Casimir bounds for a Heisenberg magnet on a graph of eleven sites and eleven bonds

Site i has spin sᵢ and spin vector Sᵢ (ħ = 1). Enclose the lowest eigenvalue E₀ of
  (a) H = S₁·S₂ + S₁·S₃ + S₂·S₄ + S₃·S₅ + 2S₄·S₆ + 2S₅·S₆ + 2S₅·S₇ + 2S₆·S₈ + 2S₈·S₉ + 2S₈·S₁₀ + S₁₀·S₁₁, with spin 1 on sites 1, 7, 9 and 10; 1/2 on sites 2, 3, 4, 5, 6, 8 and 11
  (b) H = 2S₁·S₂ + S₁·S₃ + S₂·S₄ + S₃·S₅ + S₄·S₆ + S₅·S₆ + 2S₅·S₇ + S₆·S₈ + 2S₈·S₉ + 2S₈·S₁₀ + S₁₀·S₁₁, with all spins 1
  (c) H = S₁·S₂ + S₁·S₃ + S₂·S₄ + S₃·S₅ + S₄·S₆ + S₅·S₆ + S₅·S₇ + S₆·S₈ + S₈·S₉ + S₈·S₁₀ + S₁₀·S₁₁, with spin 1/2 on sites 1, 2, 4, 7 and 11; 5/2 on sites 3, 5, 6, 8, 9 and 10

Bounds are rounded outwards (lower ones down, upper ones up). Percentages come from the rounded numbers as printed.

(a) Giving each term its own lowest eigenvalue, E₀ ≥ −15. Larger blocks can do better, and the addition of angular momenta solves some of them.

If the spins of two groups of sites add up to p ≥ q, the scalar product of their spin vectors is at least −q(p + 1). Allowing stars (a site with some of its neighbours), write H as the sum of the left sides in
  S₅·S₇ ≥ −(1/2)·2 = −1
  S₁₀·S₁₁ ≥ −1
  S₁·(S₂ + S₃) ≥ −1·2 = −2
  S₄·(S₂ + S₆) ≥ −1
  S₅·(S₃ + S₆ + S₇) ≥ −(1/2)·3 = −3/2
  S₆·(S₄ + S₅ + S₈) ≥ −(1/2)·(5/2) = −5/4
  S₈·(S₉ + S₁₀) ≥ −3/2
  S₈·(S₆ + S₉ + S₁₀) ≥ −(1/2)·(7/2) = −7/4
The shared terms add up: 1 + 1 = 2 for S₅·S₇, S₄·S₆, S₅·S₆, S₆·S₈, S₈·S₉, S₈·S₁₀. So E₀ ≥ −11.

For an upper bound, take the state with
  S₂ + S₃ (spin 1) and S₁ coupled to spin 0, with scalar product −2
  S₇ and S₅ coupled to spin 1/2 up, with scalar product −1 and ⟨S₅ᶻ⟩ = −1/6, ⟨S₇ᶻ⟩ = 2/3
  S₈ + S₁₁ (spin 1) and S₉ + S₁₀ (spin 2) coupled to spin 1 up, with scalar product −3 and ⟨S₈ᶻ⟩ = ⟨S₁₁ᶻ⟩ = −1/4, ⟨S₉ᶻ⟩ = ⟨S₁₀ᶻ⟩ = 3/4
  the singlet S₄·S₆ = −3/4
The moments follow from a rule: if spins p and q are coupled to total spin S with Sᶻ = S, the first has the mean z component [S(S+1) + p(p+1) − q(q+1)]/(2S + 2). In a group of sites at its largest spin p, Sᵢ acts as sᵢ/p times the group's spin, and an inner bond gives sᵢsⱼ. A bond between separate factors of the state gives ⟨Sᵢᶻ⟩⟨Sⱼᶻ⟩. This gives ⟨H⟩ = −1 − 1 + 2·(−3/4) + 2·(−1) + 2·(−3/4) + 2·(−3/4) − 3/4 = −37/4 = −9.25.

Hence −11 ≤ E₀ ≤ −9.25, a gap of 19% of the trial energy's depth below the spectrum's mean (at 0). Numerically (uncertified) E₀ ≈ −9.9899, so the lower bound has 58% of the slack.

(b) Term by term, E₀ ≥ −30.

Allowing stars, write H as the sum of the left sides in
  S₁·S₂ ≥ −2
  S₅·S₇ ≥ −2
  S₈·S₉ ≥ −2
  S₁·(S₂ + S₃) ≥ −1·3 = −3
  S₄·(S₂ + S₆) ≥ −3
  S₅·(S₃ + S₆ + S₇) ≥ −1·4 = −4
  S₈·(S₆ + S₉ + S₁₀) ≥ −4
  S₁₀·(S₈ + S₁₁) ≥ −3
Here 1 + 1 = 2 for S₁·S₂, S₅·S₇, S₈·S₉, S₈·S₁₀. So E₀ ≥ −23.

For an upper bound, take the state with
  S₁ + S₄ (spin 2) and S₂ coupled to spin 1 up, with scalar product −3 and ⟨S₁ᶻ⟩ = ⟨S₄ᶻ⟩ = 3/4, ⟨S₂ᶻ⟩ = −1/2
  S₃ + S₆ + S₇ (spin 3) and S₅ coupled to spin 2 down, with scalar product −4 and ⟨S₃ᶻ⟩ = ⟨S₆ᶻ⟩ = ⟨S₇ᶻ⟩ = −8/9, ⟨S₅ᶻ⟩ = 2/3
  S₈ + S₁₁ (spin 2) and S₉ + S₁₀ (spin 2) coupled to spin 0, with scalar product −6
This gives ⟨H⟩ = 2·(−3/2) + (3/4)·(−8/9) − 3/2 − 4/3 + (3/4)·(−8/9) − 4/3 + 2·(−4/3) + 2·(−3/2) + 2·(−3/2) − 3/2 = −56/3 ≤ −18.6666.

Hence −23 ≤ E₀ ≤ −18.6666, a gap of 23% of the trial energy's depth below the spectrum's mean (at 0).

(c) Term by term, E₀ ≥ −209/4.

Allowing stars, write H as the sum of the left sides in
  S₁₀·S₁₁ ≥ −(1/2)·(7/2) = −7/4
  S₁·(S₂ + S₃) ≥ −(1/2)·4 = −2
  S₄·(S₂ + S₆) ≥ −2
  S₅·(S₃ + S₆ + S₇) ≥ −(5/2)·(13/2) = −65/4
  S₈·(S₆ + S₉ + S₁₀) ≥ −(5/2)·(17/2) = −85/4
So E₀ ≥ −173/4 = −43.25.

For an upper bound, take the state with
  S₁₁ and S₁₀ coupled to spin 2 up, with scalar product −7/4 and ⟨S₁₀ᶻ⟩ = 7/3, ⟨S₁₁ᶻ⟩ = −1/3
  S₂ + S₃ (spin 3) and S₁ coupled to spin 5/2 up, with scalar product −2 and ⟨S₁ᶻ⟩ = −5/14, ⟨S₂ᶻ⟩ = 10/21, ⟨S₃ᶻ⟩ = 50/21
  S₄ᶻ = −1/2, S₅ᶻ = S₈ᶻ = −5/2, S₆ᶻ = S₉ᶻ = 5/2, S₇ᶻ = 1/2
This gives ⟨H⟩ = −1/3 − 5/3 + (10/21)·(−1/2) + (50/21)·(−5/2) + (−1/2)·(5/2) + (−5/2)·(5/2) + (−5/2)·(1/2) + (5/2)·(−5/2) + (−5/2)·(5/2) + (−5/2)·(7/3) − 7/4 = −1555/42 ≤ −37.0238.

Hence −43.25 ≤ E₀ ≤ −37.0238, a gap of 17% of the trial energy's depth below the spectrum's mean (at 0).